A wire network of seven cells at flux 1/6 per square

· 1 2 · ·
3 1 4 5 5
6 7 4 5 ·

Equal digits mark the unit squares of one cell, and thin wires follow the cells' outlines. With f = 1/6 flux quanta per square, bound the lowest eigenvalue λ of (−i d/ds − a)², where a is the vector potential along a wire and junctions are Kirchhoff. In a superconductor, λ sets the Little–Parks shift of Tc.

Bounds are rounded outwards (lower ones down, upper ones up). Percentages come from the printed bounds.

From the picture's lower left corner, the junctions are at A(2, 3), B(1, 2), C(2, 2), D(3, 2), E(0, 1), F(1, 1), G(2, 1), H(1, 0), I(2, 0), J(3, 0). A ring of length P whose flux is δ from an integer costs at least (2πδ/P)². Share out each wire's kinetic energy among rings:

cells enclosed | wires | P | flux | level | share | share×level ≥
2 | AC AD CD | 4 | 1/6 | π²/144 | 3/10 | 0.0205
3 | BE BF EF | 4 | 1/6 | π²/144 | 1/10 | 0.0068
4 | CD CG DJ GI IJ | 6 | 1/3 | π²/81 | 1/5 | 0.0243
5 | DJ DJ′ | 8 | 1/2 | π²/64 | 1/2 | 0.0771
1, 2 | AB AD BF CD CG FG | 8 | 1/2 | π²/64 | 1/5 | 0.0308
1, 3 | AB AC BE CG EF FG | 8 | 1/2 | π²/64 | 1/5 | 0.0308
1, 7 | AB AC BF CG FH GI HI | 8 | 1/2 | π²/64 | 1/10 | 0.0154
2, 4 | AC AD CG DJ GI IJ | 8 | 1/2 | π²/64 | 1/5 | 0.0308
3, 6 | BE BF EH FH | 6 | 1/3 | π²/81 | 2/5 | 0.0487
4, 7 | CD CG DJ FG FH HI IJ | 8 | 1/2 | π²/64 | 1/10 | 0.0154
6, 7 | EF EH FG GI HI | 6 | 1/3 | π²/81 | 2/5 | 0.0487
1, 2, 3, 4, 5 | AB AD BE DJ′ EF FG GI IJ | 16 | 3/2 | π²/256 | 1/10 | 0.0038
1, 2, 4, 5, 7 | AB AD BF DJ′ FH HI IJ | 14 | 3/2 | π²/196 | 1/5 | 0.0100
1, 3, 4, 5, 7 | AB AC BE CD DJ′ EF FH HI IJ | 16 | 3/2 | π²/256 | 1/5 | 0.0077

No wire's shares may exceed 1 in all, and each wire collects share×level from every ring through it. The phase θ is for later.

wire | cells beside it | ℓ | θ = 2πf∫x dy | share used | cost per probability
AB | 1 | 2 | −π/3 | 1 | 0.0308 + 0.0308 + 0.0154 + 0.0038 + 0.0100 + 0.0077 = 0.0985
AC | 1, 2 | 1 | −2π/3 | 1 | 0.0205 + 0.0308 + 0.0154 + 0.0308 + 0.0077 = 0.1052
AD | 2 | 2 | −π | 1 | 0.0205 + 0.0308 + 0.0308 + 0.0038 + 0.0100 = 0.0959
BE | 3 | 2 | 0 | 1 | 0.0068 + 0.0308 + 0.0487 + 0.0038 + 0.0077 = 0.0978
BF | 1, 3 | 1 | −π/3 | 1 | 0.0068 + 0.0308 + 0.0154 + 0.0487 + 0.0100 = 0.1117
CD | 2, 4 | 1 | 0 | 1 | 0.0205 + 0.0243 + 0.0308 + 0.0154 + 0.0077 = 0.0987
CG | 1, 4 | 1 | −2π/3 | 1 | 0.0243 + 0.0308 + 0.0308 + 0.0154 + 0.0308 + 0.0154 = 0.1475
DJ | 4, 5 | 2 | −2π | 1 | 0.0243 + 0.0771 + 0.0308 + 0.0154 = 0.1476
DJ′ | 5 | 6 | −3π | 1 | 0.0771 + 0.0038 + 0.0100 + 0.0077 = 0.0986
EF | 3, 6 | 1 | 0 | 1 | 0.0068 + 0.0308 + 0.0487 + 0.0038 + 0.0077 = 0.0978
EH | 6 | 2 | 0 | 4/5 | 0.0487 + 0.0487 = 0.0974
FG | 1, 7 | 1 | 0 | 1 | 0.0308 + 0.0308 + 0.0154 + 0.0487 + 0.0038 = 0.1295
FH | 6, 7 | 1 | −π/3 | 1 | 0.0154 + 0.0487 + 0.0154 + 0.0100 + 0.0077 = 0.0972
GI | 4, 7 | 1 | −2π/3 | 1 | 0.0243 + 0.0154 + 0.0308 + 0.0487 + 0.0038 = 0.1230
HI | 7 | 1 | 0 | 1 | 0.0154 + 0.0154 + 0.0487 + 0.0100 + 0.0077 = 0.0972
IJ | 4 | 1 | 0 | 1 | 0.0243 + 0.0308 + 0.0154 + 0.0038 + 0.0100 + 0.0077 = 0.0920

The cheapest wire bounds the whole, so λ ≥ 0.0920, set by IJ. From above, London's trial state has constant modulus. If its phase winds (1, 0, 0, 0, 1, 0, 0) times around the cells, its loop currents 2πj obey Kirchhoff's equations, with lengths as resistances and winding − flux as the source:

6j₁ − j₂ − j₃ − j₄ − j₇ = 1 − 1/3
−j₁ + 4j₂ − j₄ = −1/6
−j₁ + 4j₃ − j₆ = −1/6
−j₁ − j₂ + 6j₄ − 2j₅ − j₇ = −1/3
−2j₄ + 8j₅ = 1 − 1/2
−j₃ + 4j₆ − j₇ = −1/6
−j₁ − j₄ − j₆ + 4j₇ = −1/6

Thus j ≈ (0.08725, −0.02866, −0.03522, −0.03523, 0.05369, −0.06148, −0.04403), and Σj×(right side) ≈ 0.12499. Times 4π², over the total length 26, this gives λ ≤ 0.1898. The windings (0, 0, 0, 1, 0, 0, 0) give the next-lowest value, 0.2068.

Solving on each wire gives an exact count. The levels below k² number Σ⌊kℓ/π⌋ plus the negative pivots of the Hermitian matrix with diagonal Σ cot kℓ and off-diagonals −Σexp(iθ)/sin kℓ.

Here every kℓ is below π, so only the pivots count.

k | pivots, A to J | count
0.3957 | 4.37, 3.92, 5.46, 0.996, 3.75, 4.55, 3.11, 2.91, 2.93, 0.0020 | 0
0.3958 | 4.37, 3.92, 5.46, 0.994, 3.75, 4.54, 3.11, 2.91, 2.92, −0.0039 | 1

The count gives 0.156578 ≤ λ ≤ 0.156658. The rings reach 59% of that upper bound, and London's exceeds it by 21%.

The three methods at this and other fields:

flux f | rings' bound, best shares | λ | London's bound | windings
1/12 | 0.0462 | 0.0832 to 0.0833 | 0.0863 | (0, 0, 0, 0, 0, 0, 0)
1/6 | 0.0965 | 0.156578 to 0.156658 | 0.190 | (1, 0, 0, 0, 1, 0, 0)
1/4 | 0.0600 | 0.133 to 0.134 | 0.244 | (1, 0, 0, 1, 1, 0, 0)
1/3 | 0.0290 | 0.104 to 0.105 | 0.242 | (1, 0, 0, 1, 1, 0, 0)
5/12 | 0.0562 | 0.128 to 0.129 | 0.277 | (1, 0, 0, 1, 1, 1, 0)
1/2 | 0.107 | 0.184 to 0.185 | 0.367 | (1, 0, 1, 1, 1, 0, 1)